Three lower bounds compared for a cosh-type well in four-dimensional hyperbolic space

(a) A particle in four-dimensional hyperbolic space of curvature −1 has H = −∇² + V with V = (1/2) cosh²r − 6 sech⁶r (ħ²/2m = 1), where r is the distance from a fixed point. E₀ is its lowest energy. Bound E₀ by a solvable potential, by a factorization and by Temple's inequality.
(b) As in (a), with V = 2 cosh²r − 6 sech⁶r.

Bounds are rounded outwards (lower ones down, upper ones up), and energy variances are rounded up. Gaps, percentages and ratios of misses come from the rounded numbers as printed.

(a) The ground state has no node, so work among radial states. Here ∇²ψ = ψ″ + 3ψ′ coth r, with weight sinh³r. Put y = sech²r ∈ (0, 1], so that y′ = −2y tanh r, tanh²r = 1 − y and V = 1/(2y) − 6y³.

The Pöschl–Teller potential V₀ = −266y/25 has levels eₙ = 9/4 − (13/10 − 2n)² for n < 13/20, and a continuum from 9/4. Since
  y(V − V₀ − 111/25) = 1/2 − 111y/25 + 266y²/25 − 6y⁴ = (y − 1/5)²[(1 − y)(42/5 + 6y) + 451/1750] + (2209/1750)(y − 82/235)² ≥ 0
min–max gives E₀ ≥ 14/25 + 111/25 = 5.

For real W(r), integrating ‖ψ′ + Wψ‖² by parts gives H = A†A + U, with A = d/dr + W and U = V + div W − W², where div W = W′ + 3W coth r. As A†A ≥ 0, E₀ ≥ inf U, and a number lies under U if the difference can be written with no negative term. With W = (a + by + ky²) tanh r, U = 1/(2y) + 3a − a² + (a² − 2ab + a + b)y + (2ab − 2ak − b² + 3b − k)y² + (2ak + b² − 2bk + 5k − 6)y³ + (2bk − k²)y⁴ + k²y⁵, and inf U is largest near a = 3.33, b = −3.29 and k = 3.27. For W = (13/4 − 3y + 3y²) tanh r,
  div W = 39/4 + y/4 − 12y² + 15y³ and W² = 169/16 − 481y/16 + 48y² − 93y³/2 + 27y⁴ − 9y⁵
  U = 1/(2y) − 13/16 + 485y/16 − 60y² + 111y³/2 − 27y⁴ + 9y⁵
  y(U − 23/4) = 1/2 − 105y/16 + 485y²/16 − 60y³ + 111y⁴/2 − 27y⁵ + 9y⁶ = (y − 2/3)²[9(y² − 5y/6 + 1/8)² + 23(y − 227/1104)² + 43/17664] + (11/128)(y − 2/9)² ≥ 0
so E₀ ≥ 23/4 = 5.75.

Let E₁ be the next level in this sector. The Pöschl–Teller potential V₀ = −20y has levels eₙ = 9/4 − (5/2 − 2n)² for n < 5/4, and a continuum from 9/4. Since
  y(V − V₀ − 56/9) = 1/2 − 56y/9 + 20y² − 6y⁴ = (y − 1/6)²[(1 − y)(8 + 6y) + 19/2] + 2(y − 1/12)² ≥ 0
min–max gives E₁ ≥ 2 + 56/9 = 74/9. If E₁ ≥ ρ, then (H − E₀)(H − ρ) ≥ 0, so a state of mean energy η < ρ and variance σ² gives Temple's bounds η − σ²/(ρ − η) ≤ E₀ ≤ η.

For ψ = (1 − y/2)φ with φ = (sech r)^(9/2), (H − 7)ψ = (1/(2y) − 14 + 317y/8 − 195y²/8 − 6y³ + 3y⁴)φ. Averaging over the normalized φ², ⟨yⁿ⁺¹⟩/⟨yⁿ⟩ = (n + 3)/(n + 5), so ⟨1/y²⟩ = 6, ⟨1/y⟩ = 2, ⟨y⟩ = 3/5, ⟨y²⟩ = 2/5, ⟨y³⟩ = 2/7, ⟨y⁴⟩ = 3/14, ⟨y⁵⟩ = 1/6, ⟨y⁶⟩ = 2/15, ⟨y⁷⟩ = 6/55 and ⟨y⁸⟩ = 1/11. Then
  ‖ψ‖² = ⟨1 − y + y²/4⟩ = 1 − 3/5 + 1/10 = 1/2
  (ψ, (H − 7)ψ) = ⟨1/(2y) − 57/4 + 373y/8 − 707y²/16 + 99y³/16 + 6y⁴ − 3y⁵/2⟩ = 1 − 57/4 + 1119/40 − 707/40 + 99/56 + 9/7 − 1/4 = −41/280
  ‖(H − 7)ψ‖² = ⟨1/(4y²) − 14/y + 1885/8 − 9071y/8 + 143785y²/64 − 56343y³/32 + 2217y⁴/64 + 2121y⁵/4 − 441y⁶/4 − 36y⁷ + 9y⁸⟩ = 3/2 − 28 + 1885/8 − 27213/40 + 28757/32 − 8049/16 + 6651/896 + 707/8 − 147/10 − 216/55 + 9/11 = 117417/49280
so η = 7 + (−41/280)/(1/2) = 939/140 and σ² = (117417/49280)/(1/2) − (41/140)² < 4.68. Thus E₀ ≥ 939/140 − 4.68/(74/9 − 939/140) > 3.61.

So 5.75 ≤ E₀ ≤ 6.71, a gap of 8.3% of the zero-point energy (11.6). Numerically (uncertified) E₀ ≈ 6.078. On the same scale the lower bounds 5.00, 5.75 and 3.61 miss it by 9.3%, 2.8% and 21%, and the upper by 5.4%. Here the factorization comes 1.078/0.328 ≈ 3.3 times closer than the solvable potential.

(b) Put y = sech²r ∈ (0, 1], so that y′ = −2y tanh r, tanh²r = 1 − y and V = 2/y − 6y³.

The Pöschl–Teller potential V₀ = −63y/4 has levels eₙ = 9/4 − (2 − 2n)² for n < 1, and a continuum from 9/4. Since
  y(V − V₀ − 163/15) = 2 − 163y/15 + 63y²/4 − 6y⁴ = (y − 2/5)²[(1 − y)(54/5 + 6y) + 473/300] + (37/75)(y − 1/5)² ≥ 0
min–max gives E₀ ≥ −7/4 + 163/15 = 547/60.

With W = (a + by + ky²) tanh r, U = 2/y + 3a − a² + (a² − 2ab + a + b)y + (2ab − 2ak − b² + 3b − k)y² + (2ak + b² − 2bk + 5k − 6)y³ + (2bk − k²)y⁴ + k²y⁵, and inf U is largest near a = 4.94, b = −4.54 and k = 3.35. For W = (24/5 − 21y/5 + 16y²/5) tanh r,
  div W = 72/5 + 3y/5 − 79y²/5 + 16y³ and W² = 576/25 − 1584y/25 + 2217y²/25 − 1881y³/25 + 928y⁴/25 − 256y⁵/25
  U = 2/y − 216/25 + 1599y/25 − 2612y²/25 + 2131y³/25 − 928y⁴/25 + 256y⁵/25
  y(U − 49/5) = 2 − 461y/25 + 1599y²/25 − 2612y³/25 + 2131y⁴/25 − 928y⁵/25 + 256y⁶/25 = (y − 1/3)²[(y − 2/3)²[(256/25)(y − 13/16)² + 5942/225] + 4(y − 31/36)² + 703/11826] + (25/292)(y − 371/675)² ≥ 0
so E₀ ≥ 49/5 = 9.8.

The Pöschl–Teller potential V₀ = −30y has levels eₙ = 9/4 − (7/2 − 2n)² for n < 7/4, and a continuum from 9/4. Since
  y(V − V₀ − 123/8) = 2 − 123y/8 + 30y² − 6y⁴ = (y − 1/4)²[(1 − y)(9 + 6y) + 15/8] + 18(y − 13/48)² ≥ 0
min–max gives E₁ ≥ 123/8.

For ψ = (1 − y/2)φ with φ = (sech r)^(9/2), (H − 10)ψ = (2/y − 71/4 + 329y/8 − 195y²/8 − 6y³ + 3y⁴)φ. Averaging over the normalized φ², ⟨yⁿ⁺¹⟩/⟨yⁿ⟩ = (n + 3)/(n + 5), so ⟨1/y²⟩ = 6, ⟨1/y⟩ = 2, ⟨y⟩ = 3/5, ⟨y²⟩ = 2/5, ⟨y³⟩ = 2/7, ⟨y⁴⟩ = 3/14, ⟨y⁵⟩ = 1/6, ⟨y⁶⟩ = 2/15, ⟨y⁷⟩ = 6/55 and ⟨y⁸⟩ = 1/11. Then
  ‖ψ‖² = ⟨1 − y + y²/4⟩ = 1 − 3/5 + 1/10 = 1/2
  (ψ, (H − 10)ψ) = ⟨2/y − 75/4 + 50y − 719y²/16 + 99y³/16 + 6y⁴ − 3y⁵/2⟩ = 4 − 75/4 + 30 − 719/40 + 99/56 + 9/7 − 1/4 = 11/140
  ‖(H − 10)ψ‖² = ⟨4/y² − 71/y + 7673/16 − 24919y/16 + 162085y²/64 − 56955y³/32 − 375y⁴/64 + 2157y⁵/4 − 441y⁶/4 − 36y⁷ + 9y⁸⟩ = 24 − 142 + 7673/16 − 74757/80 + 32417/32 − 56955/112 − 1125/896 + 719/8 − 147/10 − 216/55 + 9/11 = 119001/49280
so η = 10 + (11/140)/(1/2) = 711/70 and σ² = (119001/49280)/(1/2) − (11/70)² < 4.81. Thus E₀ ≥ 711/70 − 4.81/(123/8 − 711/70) > 9.23.

So 9.80 ≤ E₀ ≤ 10.16, a gap of 2.6% of the zero-point energy (14.1). Numerically (uncertified) E₀ ≈ 10.061. On the same scale the lower bounds 9.11, 9.80 and 9.23 miss it by 6.7%, 1.9% and 5.9%, and the upper by 0.70%. Here the factorization comes 0.831/0.261 ≈ 3.2 times closer than Temple's inequality.